Effective mass along ∇z from the ground state's density, in a tetragonal lattice with space group P4₁2₁2

In the infinite continuum, H = −∇² + (∇²√ρ)/√ρ has ground state √ρ, where

ρ = 1 + 0.25 C₁ − 0.35 C₂
C₁ = sin x cos z + sin x sin z + sin y cos z − sin y sin z
C₂ = sin(x + y) cos z − sin(x − y) sin z

The coordinates are the phases of the reciprocal basis vectors, in which ∇² = ∂x² + ∂y² + 1.5∂z². For small k along ∇z the lowest band is φ|k|². Bound φ = m/m*, which is also a mean-field condensate's superfluid fraction at this density.

Bounds are rounded outwards (lower ones down, upper ones up). Percentages come from the printed numbers.

For periodic u, the state √ρ exp(iκ(z + u)) has energy κ²J, where J = ⟨ρ|∇(z + u)|²⟩ is a mean over the cell. The best u is exact to order κ², so φ = min J/1.5. Subdividing the cell proves 0.26 ≤ ρ ≤ 1.74, so φ ≥ 0.26. By Cauchy–Schwarz, any conserved current also gives a lower bound. A uniform one gives φ ≥ 1/⟨1/ρ⟩ ≥ 0.85, and straight streamlines (Leggett) the mean of each line's harmonic mean, φ ≥ 0.86. At fixed z, ρ averages to 1, so no u(z) improves on φ ≤ 1.

Any u has a residual r = ∇·ρ∇(z + u), and correcting it would lower J by exactly ⟨r (−∇·ρ∇)⁻¹ r⟩. Replacing ρ there by its extremes puts the minimum between J − R/0.26 and J − R/1.74, where R = ⟨r (−∇²)⁻¹ r⟩. These ten waves are needed, with −∇²f = tf:

wave | t | mean square
f₁ = sin x cos z − sin x sin z − sin y cos z − sin y sin z | 2.5 | 1
f₂ = sin(x + y) sin z + sin(x − y) cos z | 3.5 | 1/2
f₃ = cos x − cos y | 1 | 1
f₄ = cos 2x cos y − cos x cos 2y | 5 | 1/2
f₅ = cos x sin 2z + cos y sin 2z | 7 | 1/2
f₆ = sin x sin y sin 2z | 8 | 1/8
f₇ = cos 2x cos 2z − cos 2y cos 2z | 10 | 1/2
f₈ = sin 2x sin y cos 2z − sin x sin 2y cos 2z | 11 | 1/4
f₉ = cos 2x cos y sin 2z + cos x cos 2y sin 2z | 11 | 1/4
f₁₀ = sin 2x sin 2y sin 2z | 14 | 1/8

∇z·∇C₁ = 1.5 f₁ and ∇z·∇C₂ = −1.5 f₂. So u = 0 has r = 0.375 f₁ + 0.525 f₂ and R = 0.375²×1/2.5 + 0.525²×(1/2)/3.5 ≈ 0.09563, giving 0.754 ≤ φ ≤ 0.964, which gains nothing from below. Next vary u in f₁ and f₂.

−∇·(C₁∇f₁) = −8 f₆ − (5/2) f₇
−∇·(C₂∇f₁) = −f₄ − (3/2) f₅ + (5/2) f₈ + (5/2) f₉
−∇·(C₁∇f₂) = −(1/2) f₃ − (3/2) f₄ + 2 f₅ − 3 f₈ − 3 f₉
−∇·(C₂∇f₂) = −(5/2) f₇ + (7/2) f₁₀

With coefficients c₁ and c₂, J = 1.5 − 0.75 c₁ − 0.525 c₂ + 2.5 c₁² + 1.75 c₂². Near its minimum, u = 0.15 f₁ + 0.15 f₂ has J ≈ 1.4044 and
r = 0.01875 f₃ + 0.00375 f₄ − 0.15375 f₅ + 0.3 f₆ − 0.0375 f₇ + 0.24375 f₈ + 0.24375 f₉ + 0.18375 f₁₀.
Then R ≈ 0.00652 (its largest parts being 26% from f₅, 22% from f₆ and 21% from f₉), so 0.919 ≤ φ ≤ 0.934. The best u has the symmetry of ∇z·∇ρ, and all such waves up to a cutoff give:

symmetrized waves in u | J/1.5 ≤ | φ ≥ | φ ≤ | width/(1 − φ) | time
3 with t ≤ 3.5 | 0.937 | 0.920 | 0.934 | 20% | 4 ms
7 with t ≤ 6.5 | 0.937 | 0.920 | 0.934 | 20% | 1 ms
16 with t ≤ 11 | 0.9318 | 0.9293 | 0.9315 | 3.2% | 4 ms
36 with t ≤ 19 | 0.93123 | 0.93048 | 0.93112 | 0.93% | 1 ms
80 with t ≤ 33 | 0.931010 | 0.930899 | 0.930993 | 0.14% | 2 ms
176 with t ≤ 55.5 | 0.9309735 | 0.9309657 | 0.9309724 | 0.0097% | 11 ms
388 with t ≤ 94.5 | 0.93097078 | 0.93097046 | 0.93097073 | 0.00039% | 29 ms

So 1.07414762 ≤ m*/m ≤ 1.07414794. Second order in ρ − 1 gives 1 − 0.09563/1.5, which is provably too high, by about 7.6% of 1 − φ. Along ∇x, φ lies in [0.9678, 0.9679], so that direction is lighter.

Changing the modulation gives:

ρ | second order | certified φ
1 + 0.125 C₁ − 0.175 C₂ | 0.9841 | [0.9837, 0.9838]
1 − 0.35 C₂ | 0.9738 | [0.9729, 0.9730]
1 + 0.25 C₁ | 0.9625 | [0.9611, 0.9612]